The vorticity at which a superconducting disc nucleates in a uniform field

The linearized Ginzburg–Landau operator H = (−i∇ − A)² − 6r² acts on the continuum disc r < 1, with ∂ψ/∂r = 0 at r = 1. The field is B = 2, so A_φ = r. Which angular factor e^(imφ) has the lowest level E, and what is E?

Bounds are rounded outwards (lower ones down, upper ones up). Gaps come from the printed numbers.

The enclosed flux is Φ = r² quanta, and sector m has the potential (m − Φ)²/r² − 6r². Since 0 ≤ Φ ≤ 1, any m < 0 or m > 1 has a higher potential everywhere than the nearer of those two, and can't be lowest. Put x = r² and write the radial function as r^|m| f(x). For f > 0 obeying the boundary conditions, a sector's lowest level lies within the range of Hf/f (Barta). When its numerator and denominator are expanded in x^j(1 − x)^(n − j), with n the larger degree, Hf/f is a weighted mean of the ratios of their coefficients. Numerical solutions suggest separating the sectors at −2.1.

m = 0: Hf = −4x f″ − 4f′ − 5x f, with f′(1) = 0.
  f = 2 + 2x − x², f′ = 2 − 2x,
  Hf/f = (−8 + 6x − 10x² + 5x³)/(2 + 2x − x²).
The ratios are −8/2 ≈ −4.00, −18/8 ≈ −2.25, −22/9 ≈ −2.44, −7/3 ≈ −2.33, all below −2.1.

m = 1: Hf = −4x f″ − 8f′ − (2 + 5x)f, with f′(1) = −½f(1).
  f = 23 − 6x² + x³, f′ = −12x + 3x²,
  Hf/f = (−46 + 29x − 36x² + 28x³ − 5x⁴)/(23 − 6x² + x³).
The ratios are −46/23 ≈ −2.00, −155/92 ≈ −1.68, −225/132 ≈ −1.70, −141/81 ≈ −1.74, −30/18 ≈ −1.67, all above −2.1.

So the ground state has m = 0. Polynomials fitted to flatten Hf/f about the numerical energies, checked exactly, for it and for m = 1, which lies about 0.900 higher:
degree | E ≥ | E ≤ | m = 1 level ≥ | ≤ | E's gap/splitting | seconds
3 | −2.664 | −2.577 | −1.754 | −1.693 | 0.097 | 0.007
4 | −2.6267 | −2.6218 | −1.7264 | −1.7231 | 0.0054 | 0.009
6 | −2.624285 | −2.624268 | −1.7247519 | −1.7247435 | 1.9e-5 | 0.01
8 | −2.624276292 | −2.624276263 | −1.724747775 | −1.724747762 | 3.2e-8 | 0.02

The candidate sectors' lowest levels are about −2.6243 (m = 0) and −1.7247 (m = 1).

The lowest sector as B is scaled:
factor | m | lower | upper
0.3 | 0 | −3.1271 | −3.1270
0.55 | 0 | −3.0090 | −3.0089
0.85 | 0 | −2.7769 | −2.7768
1 | 0 | −2.6243 | −2.6242
1.1 | 0 | −2.5093 | −2.5092